From DQ towards DQG, one inequality at a time: bromomethane (CH₃Br) with C–Br at 3.3 Å, (8e, 8o)

The model geometry is C3v, with these bond lengths in Å: C–Br 1.93; each C–H 1.09. Angle: H1–C–H2 110°. From there C–Br is set to 3.3 Å, the pieces moving rigidly. H is the Coulomb Hamiltonian of 8 electrons in the 8 natural orbitals of a ¹A′ CASSCF/cc-pVDZ solution, with 18 inner orbitals (13 a′, 5 a″) kept full. This finite model is defined by its integrals in double precision, and its lower bounds say nothing about the continuum.

Orbitals (Cs labels; main atomic weights):
1 (a′): σ(C–H); C 2s 52%, H 1s 44%
2 (a′): σ(C–H1); C 2p 56%, H1 1s 29%
3 (a″): σ(C–H2, C–H3); C 2p 56%, H2/H3 1s 43%
4 (a′): σ(C–Br); Br 4p 58%, C 2p 38%
5 (a′): σ*(C–Br); C 2p 50%, Br 4p 42%
6 (a′): σ*(C–H1); C 2p 38%, H1 1s 36%
7 (a″): σ*(C–H2, C–H3); H2/H3 1s 54%, C 2p 38%
8 (a′): σ*(C–H); H 1s 53%, C 2s 37%

The determinant Φ with occupations |22220000⟩ lies at −2611.8318 hartree. E is H's lowest singlet eigenvalue, in millihartree (mEh) from there, and −E will be called the correlation energy. Starting from the DQ lower bound, how much does each short violated inequality of type G buy?

Energy bounds are rounded outwards (lower ones down, upper ones up). The gaps and percentages that follow come from the printed numbers.

⟨H⟩ is linear in the one- and two-electron density matrices (the moments), so its minimum under conditions that every state obeys is a lower bound, here certified in interval arithmetic. The minimizing moments are called the optimum. With annihilators a, occupations n = a†a and their total N, ⟨B†B⟩ ≥ 0 for any linear combination B of monomials aa (D), a†a† (Q) or a†a (G). The moments are spin-invariant, and obey the sum rules ⟨X(N − 8)⟩ = ⟨XS_z⟩ = 0 for X = 1 or a†a.

Full CI (924 ¹A′ functions) gives a state Ψ with the leading weights |22220000⟩ 0.738, |22202000⟩ 0.228, |11220101⟩ 0.0033, |12120011⟩ 0.0033, |20220200⟩ 0.0032, |22020020⟩ 0.0032 and occupations 1.983, 1.976, 1.976, 1.525, 0.476, 0.022, 0.022, 0.020. Ψ proves E ≤ −157.99 and is numerically exact, so a lower bound's gap to that is its own slack. DQ gives E ≥ −584.9, a gap of 270% of the correlation energy, and DQG gives E ≥ −173.37 (9.7%, in 0.2 s). Each step below finds a few monomials that expose a violation in the last optimum, imposes the condition on all their combinations (a small block of its matrix), and minimizes again. Progress is given as a share of the way from DQ to DQG. Moments are uncertified, and those of the DQ optimum include the occupations 1.803, 1.806, 1.806, 1.249, 0.754, 0.194, 0.194, 0.195.

Step 1. The optimum violates G on orbitals 2 [σ(C–H1)], 4 [σ(C–Br)], 5 [σ*(C–Br)] and 6 [σ*(C–H1)]. Take B₁ = a†₅↑a₂↓ and B₂ = a†₄↑a₆↓.
rounded mean of | Ψ | DQ
B₁†B₁ = n₂↓(1−n₅↑) = n₂↓ − n₂↓n₅↑ | 0.754 | 0.557
B₂†B₂ = (1−n₄↑)n₆↓ = n₆↓ − n₄↑n₆↓ | 0.003 | 0.029
B₁†B₂ = a†₂↓a₅↑a†₄↑a₆↓ = a†₂↓a†₄↑a₆↓a₅↑ | 0.019 | 0.253
In the last column the cross term's size exceeds the Cauchy–Schwarz limit √(0.557×0.029) = 0.127. For B = B₁ − 2B₂, ⟨B†B⟩ = 0.557 + 4×0.029 − 4×0.253 = −0.339, against 0.690 in Ψ. Then E ≥ −579.2, up by 5.7, and 1.4% of the way.

Step 2. The optimum violates G on orbitals 3 [σ(C–H2, C–H3)], 4 [σ(C–Br)], 5 [σ*(C–Br)] and 7 [σ*(C–H2, C–H3)]. Take B₁ = a†₅↑a₃↓ and B₂ = a†₄↑a₇↓.
rounded mean of | Ψ | after step 1
B₁†B₁ = n₃↓(1−n₅↑) = n₃↓ − n₃↓n₅↑ | 0.754 | 0.607
B₂†B₂ = (1−n₄↑)n₇↓ = n₇↓ − n₄↑n₇↓ | 0.003 | 0.037
B₁†B₂ = a†₃↓a₅↑a†₄↑a₇↓ = a†₃↓a†₄↑a₇↓a₅↑ | −0.019 | −0.272
In the last column the cross term's size exceeds the Cauchy–Schwarz limit √(0.607×0.037) = 0.150. For B = B₁ + 2B₂, ⟨B†B⟩ = 0.607 + 4×0.037 − 4×0.272 = −0.333, against 0.690 in Ψ. Then E ≥ −573.3, up by 5.9, and 2.8% of the way.

Step 3. The optimum violates G on orbitals 1 [σ(C–H)], 4 [σ(C–Br)], 5 [σ*(C–Br)] and 8 [σ*(C–H)]. Take B₁ = a†₅↓a₄↓, B₂ = a†₄↑a₅↑ and B₃ = a†₁↑a₈↑.
rounded mean of | Ψ | after step 2
B₁†B₁ = n₄↓(1−n₅↓) = n₄↓ − n₄↓n₅↓ | 0.761 | 0.700
B₂†B₂ = (1−n₄↑)n₅↑ = n₅↑ − n₄↑n₅↑ | 0.236 | 0.295
B₃†B₃ = (1−n₁↑)n₈↑ = n₈↑ − n₁↑n₈↑ | 0.005 | 0.091
B₁†B₂ = a†₄↓a₅↓a†₄↑a₅↑ = a†₄↑a†₄↓a₅↓a₅↑ | −0.422 | −0.375
B₁†B₃ = a†₄↓a₅↓a†₁↑a₈↑ = −a†₁↑a†₄↓a₈↑a₅↓ | 0.016 | 0.240
B₂†B₃ = a†₅↑a₄↑a†₁↑a₈↑ = −a†₁↑a†₅↑a₈↑a₄↑ | −0.010 | 0.062
For B = B₁ + B₂ − B₃, the last column gives ⟨B†B⟩ = 0.700 + 0.295 + 0.091 − 2×0.375 − 2×0.240 − 2×0.062 = −0.268, against 0.146 in Ψ. Then E ≥ −562.9, up by 10.4, and 5.3% of the way.

Step 4. The optimum violates G on orbitals 1 [σ(C–H)], 4 [σ(C–Br)], 5 [σ*(C–Br)] and 8 [σ*(C–H)]. Take B₁ = a†₅↑a₄↑, B₂ = a†₄↓a₅↓ and B₃ = a†₁↑a₈↑.
rounded mean of | Ψ | after step 3
B₁†B₁ = n₄↑(1−n₅↑) = n₄↑ − n₄↑n₅↑ | 0.761 | 0.701
B₂†B₂ = (1−n₄↓)n₅↓ = n₅↓ − n₄↓n₅↓ | 0.236 | 0.293
B₃†B₃ = (1−n₁↑)n₈↑ = n₈↑ − n₁↑n₈↑ | 0.005 | 0.097
B₁†B₂ = a†₄↑a₅↑a†₄↓a₅↓ = a†₄↑a†₄↓a₅↓a₅↑ | −0.422 | −0.343
B₁†B₃ = a†₄↑a₅↑a†₁↑a₈↑ = −a†₁↑a†₄↑a₈↑a₅↑ | 0.000 | 0.189
B₂†B₃ = a†₅↓a₄↓a†₁↑a₈↑ = −a†₁↑a†₅↓a₈↑a₄↓ | −0.001 | 0.147
For B = B₁ + B₂ − B₃, the last column gives ⟨B†B⟩ = 0.701 + 0.293 + 0.097 − 2×0.343 − 2×0.189 − 2×0.147 = −0.267, against 0.160 in Ψ. Then E ≥ −551.9, up by 11.0, and 8.0% of the way.

Step 5. The optimum violates G on orbitals 1 [σ(C–H)], 2 [σ(C–H1)], 6 [σ*(C–H1)] and 8 [σ*(C–H)]. Take B₁ = a†₆↑a₂↑, B₂ = a†₂↓a₆↓ and B₃ = a†₁↑a₈↑.
rounded mean of | Ψ | after step 4
B₁†B₁ = n₂↑(1−n₆↑) = n₂↑ − n₂↑n₆↑ | 0.986 | 0.903
B₂†B₂ = (1−n₂↓)n₆↓ = n₆↓ − n₂↓n₆↓ | 0.008 | 0.096
B₃†B₃ = (1−n₁↑)n₈↑ = n₈↑ − n₁↑n₈↑ | 0.005 | 0.096
B₁†B₂ = a†₂↑a₆↑a†₂↓a₆↓ = a†₂↑a†₂↓a₆↓a₆↑ | −0.066 | −0.319
B₁†B₃ = a†₂↑a₆↑a†₁↑a₈↑ = −a†₁↑a†₂↑a₈↑a₆↑ | 0.012 | 0.328
B₂†B₃ = a†₆↓a₂↓a†₁↑a₈↑ = −a†₁↑a†₆↓a₈↑a₂↓ | −0.002 | 0.000
For B = B₁ + B₂ − B₃, the last column gives ⟨B†B⟩ = 0.903 + 0.096 + 0.096 − 2×0.319 − 2×0.328 − 2×0.000 = −0.199, against 0.847 in Ψ. Then E ≥ −535.4, up by 16.5, and 12% of the way.

Step 6. The optimum violates G on orbitals 2 [σ(C–H1)], 4 [σ(C–Br)], 5 [σ*(C–Br)] and 6 [σ*(C–H1)]. Take B₁ = a†₅↑a₄↑, B₂ = a†₄↓a₅↓ and B₃ = a†₂↑a₆↑.
rounded mean of | Ψ | after step 5
B₁†B₁ = n₄↑(1−n₅↑) = n₄↑ − n₄↑n₅↑ | 0.761 | 0.701
B₂†B₂ = (1−n₄↓)n₅↓ = n₅↓ − n₄↓n₅↓ | 0.236 | 0.289
B₃†B₃ = (1−n₂↑)n₆↑ = n₆↑ − n₂↑n₆↑ | 0.008 | 0.092
B₁†B₂ = a†₄↑a₅↑a†₄↓a₅↓ = a†₄↑a†₄↓a₅↓a₅↑ | −0.422 | −0.295
B₁†B₃ = a†₄↑a₅↑a†₂↑a₆↑ = −a†₂↑a†₄↑a₆↑a₅↑ | −0.004 | −0.259
B₂†B₃ = a†₅↓a₄↓a†₂↑a₆↑ = −a†₂↑a†₅↓a₆↑a₄↓ | 0.003 | −0.078
For B = B₁ + B₂ + B₃, the last column gives ⟨B†B⟩ = 0.701 + 0.289 + 0.092 − 2×0.295 − 2×0.259 − 2×0.078 = −0.182, against 0.159 in Ψ. Then E ≥ −527.9, up by 7.5, and 14% of the way.

Step 7. The optimum violates G on orbitals 1 [σ(C–H)] and 3 [σ(C–H2, C–H3)]. Take B₁ = a†₃↓a₁↓ and B₂ = a†₁↑a₃↑.
rounded mean of | Ψ | after step 6
B₁†B₁ = n₁↓(1−n₃↓) = n₁↓ − n₁↓n₃↓ | 0.012 | −0.011
B₂†B₂ = (1−n₁↑)n₃↑ = n₃↑ − n₁↑n₃↑ | 0.008 | −0.012
B₁†B₂ = a†₁↓a₃↓a†₁↑a₃↑ = a†₁↑a†₁↓a₃↓a₃↑ | 0.003 | −0.049
The last column's −0.012 for B₂ is already impossible, and the cross term makes it worse. For B = B₁ + B₂, ⟨B†B⟩ = −0.011 − 0.012 − 2×0.049 = −0.121, against 0.026 in Ψ. Then E ≥ −525.3, up by 2.6, and 14% of the way.

Step 8. The optimum violates G on orbitals 5 [σ*(C–Br)] and 8 [σ*(C–H)]. For B = a†₅↑a₈↓, B†B = (1−n₅↑)n₈↓ = n₈↓ − n₅↑n₈↓ has the mean 0.007 in Ψ, but −0.043 in that optimum. Then E ≥ −524.4, up by 0.9, and 15% of the way.

Step 9. The optimum violates G on orbitals 2 [σ(C–H1)], 3 [σ(C–H2, C–H3)], 4 [σ(C–Br)], 5 [σ*(C–Br)], 6 [σ*(C–H1)] and 7 [σ*(C–H2, C–H3)]. Take B₁ = a†₆↓a₂↓, B₂ = a†₅↑a₄↑ and B₃ = a†₃↑a₇↑.
rounded mean of | Ψ | after step 8
B₁†B₁ = n₂↓(1−n₆↓) = n₂↓ − n₂↓n₆↓ | 0.986 | 0.904
B₂†B₂ = n₄↑(1−n₅↑) = n₄↑ − n₄↑n₅↑ | 0.761 | 0.693
B₃†B₃ = (1−n₃↑)n₇↑ = n₇↑ − n₃↑n₇↑ | 0.008 | 0.090
B₁†B₂ = a†₂↓a₆↓a†₅↑a₄↑ = −a†₂↓a†₅↑a₆↓a₄↑ | 0.003 | −0.054
B₁†B₃ = a†₂↓a₆↓a†₃↑a₇↑ = a†₂↓a†₃↑a₇↑a₆↓ | 0.034 | 0.286
B₂†B₃ = a†₄↑a₅↑a†₃↑a₇↑ = −a†₃↑a†₄↑a₇↑a₅↑ | 0.004 | 0.232
For B = B₁ + B₂ − 3B₃, the last column gives ⟨B†B⟩ = 0.904 + 0.693 + 9×0.090 − 2×0.054 − 6×0.286 − 6×0.232 = −0.809, against 1.597 in Ψ. Then E ≥ −516.2, up by 8.2, and 17% of the way.

Step 10. The optimum violates G on orbitals 1 [σ(C–H)], 3 [σ(C–H2, C–H3)], 7 [σ*(C–H2, C–H3)] and 8 [σ*(C–H)]. Take B₁ = a†₇↑a₃↑, B₂ = a†₃↓a₇↓ and B₃ = a†₁↑a₈↑.
rounded mean of | Ψ | after step 9
B₁†B₁ = n₃↑(1−n₇↑) = n₃↑ − n₃↑n₇↑ | 0.986 | 0.903
B₂†B₂ = (1−n₃↓)n₇↓ = n₇↓ − n₃↓n₇↓ | 0.008 | 0.097
B₃†B₃ = (1−n₁↑)n₈↑ = n₈↑ − n₁↑n₈↑ | 0.005 | 0.093
B₁†B₂ = a†₃↑a₇↑a†₃↓a₇↓ = a†₃↑a†₃↓a₇↓a₇↑ | −0.066 | −0.289
B₁†B₃ = a†₃↑a₇↑a†₁↑a₈↑ = −a†₁↑a†₃↑a₈↑a₇↑ | −0.012 | −0.283
B₂†B₃ = a†₇↓a₃↓a†₁↑a₈↑ = −a†₁↑a†₇↓a₈↑a₃↓ | 0.002 | −0.014
For B = B₁ + 2B₂ + 2B₃, the last column gives ⟨B†B⟩ = 0.903 + 4×0.097 + 4×0.093 − 4×0.289 − 4×0.283 − 8×0.014 = −0.737, against 0.742 in Ψ. Then E ≥ −504.8, up by 11.4, and 19% of the way.

Some later steps, taken in the same way:
step | type | the block's lowest eigenvalue | E ≥ | of the way | gap over −E
15 | G | −0.035 | −494.0 | 22% | 213%
20 | G | −0.020 | −489.9 | 23% | 210%
30 | G | −0.033 | −475.0 | 27% | 201%
40 | G | −0.018 | −460.9 | 30% | 192%

At step 10, withdrawing the block of step 1, 2, 3, 4, 5, 6, 7, 8, 9 or 10 would cost 21.6, 26.4, 6.8, 10.4, 19.1, 3.9, 0.1, 0.2, 10.7 or 11.4 mEh. After step 40, the whole matrix still has an eigenvalue of −1.1 in G.